Stability against breakup of a biexciton with hole masses 3 and 1 and electron mass 3 in a plane

Four point charges move in a continuous plane, with H = Σ pᵢ²/2mᵢ + Σᵢ<ⱼ qᵢqⱼ/rᵢⱼ and ħ = 1. Particles 1 to 4 have charges +1, −1, −1, +1 and masses 3, 3, 3, 1. E is the bottom of the spectrum, at zero total momentum, with identical particles symmetric in space. Labels such as 12 name groups of particles. Is there a bound state, and by how much?

All bounds are rounded outwards (lower ones down, upper ones up), with T and the required −V rounded up. Percentages come from the printed numbers and, except the first trial function's, are rounded down.

By the HVZ theorem the continuum starts at the lowest breakup into two fragments. A trial energy proves binding only against lower bounds on those. A fragment with no attraction counts as 0, and a pair with attraction −g/r and ν = 1/mᵢ + 1/mⱼ has −2g²/ν. Triples are bounded below by a verified local energy (Barta) or by their pairs. Upper bounds come from Gaussians or from their own breakups. Rounded outwards:
12, 13: g = 1, ν = 2/3, energy −3
24, 34: g = 1, ν = 4/3, energy −1.5
123: [−3.3913, −3.3647], at least 12% below its pair 12
124, 134: [−3.0092, −3.0004], at least 0.013% below its pair 12
234: [−1.7412, −1.7306], at least 15% below its pair 24

The breakups, up to symmetry, are:
fragments | their charges | energy
12 + 34 | 0, 0 | −4.5
123 + 4 | −1, +1 | [−3.3913, −3.3647]
124 + 3 | +1, −1 | [−3.0092, −3.0004]
234 + 1 | −1, +1 | [−1.7412, −1.7306]
14 + 23 | +2, −2 | 0
The lowest is 12 + 34.

A first trial function is exp(−Σ aᵢⱼrᵢⱼ²), with a₁₂ = a₁₃ = 1.6, a₂₄ = a₃₄ = 0.37 and the rest zero. Its kinetic energy is Σaν ≈ (2 × 1.6 × 2/3 + 2 × 0.37 × 4/3) ≈ 3.12. Each ⟨1/r⟩ is √(2π/Ω), where Ω is the pair's resistance in a network of conductances aᵢⱼ: Ω₁₂ = Ω₁₃ = 0.5663, Ω₁₄ = 1.664, Ω₂₃ = 1.015, Ω₂₄ = Ω₃₄ = 1.605. The potential energy is −2 × 3.331 + 1.943 + 2.488 − 2 × 1.979 ≈ −6.19. The total, about −3.07, is 32% short of −4.5000.

Sums of such Gaussians, symmetrized and with every aᵢⱼ locally optimized as a random search adds terms, under a growing cap on their widths, give in ball arithmetic the upper bounds U. Margins are relative, and rounded down.
Gaussians | U | margin below −4.5000 | seconds
1 | −3.70 | −17.8% | 0.02
3 | −4.49 | −0.223% | 0.06
8 | −4.82 | 7.11% | 0.2
20 | −4.9260 | 9.46% | 0.7
60 | −4.9486 | 9.96% | 2.1
200 | −4.9505 | 10.0% | 11

U first passes −4.5000 with eight Gaussians. The system is bound, by at least 0.450. A separate splitting of H into triples gives E ≥ −5.717, so the binding energy is at most 1.22.

In the last trial state (⟨1/r⟩ is rounded so as to raise the energy, and ⟨r⟩ is uncertified):
pairs | qᵢqⱼ | ⟨1/r⟩ | ⟨r⟩ | ⟨r⟩ of the pair alone
12, 13 | −1 | 4.3628 | 0.519 | 0.333
14 | +1 | 1.7913 | 0.890 | –
23 | +1 | 2.0304 | 0.753 | –
24, 34 | −1 | 2.4985 | 0.778 | 0.667
Its potential energy is thus V ≤ −9.9009, and its kinetic energy is found to be T ≤ 4.8522/m₁ + 3.1815/m₂ + 3.1815/m₃ + 1.2123/m₄. For other masses the same state, best dilated, gives E ≤ −V²/(4T). That proves binding if it's below each breakup whose fragments don't have opposite charges, since a 1/r tail binds any that do. For example:
change | T | E ≤ | those breakups ≥ | verdict
m₁ × 0.8 | 5.3551 | −4.576 | −4.167 (12 + 34) | bound
m₁ × 1.25 | 4.6273 | −5.296 | −4.834 (12 + 34) | bound
m₂ × 0.8 | 5.2159 | −4.698 | −4.412 (13 + 24) | bound
m₂ × 1.25 | 4.7386 | −5.171 | −4.834 (12 + 34) | bound
m₄ × 0.8 | 5.2538 | −4.664 | −4.264 (12 + 34) | bound
m₄ × 1.25 | 4.7083 | −5.205 | −4.765 (12 + 34) | bound
m₂ and m₃ × 0.8 | 5.4810 | −4.471 | −4.079 (12 + 34) | bound
m₂ and m₃ × 1.25 | 4.5265 | −5.414 | −4.913 (12 + 34) | bound
At the original masses it's enough that −V ≥ 9.4400 > √(4 × 4.9507 × 4.5000). The repulsions add up to at most 3.822 and can only raise thresholds, so they could all be 12% stronger.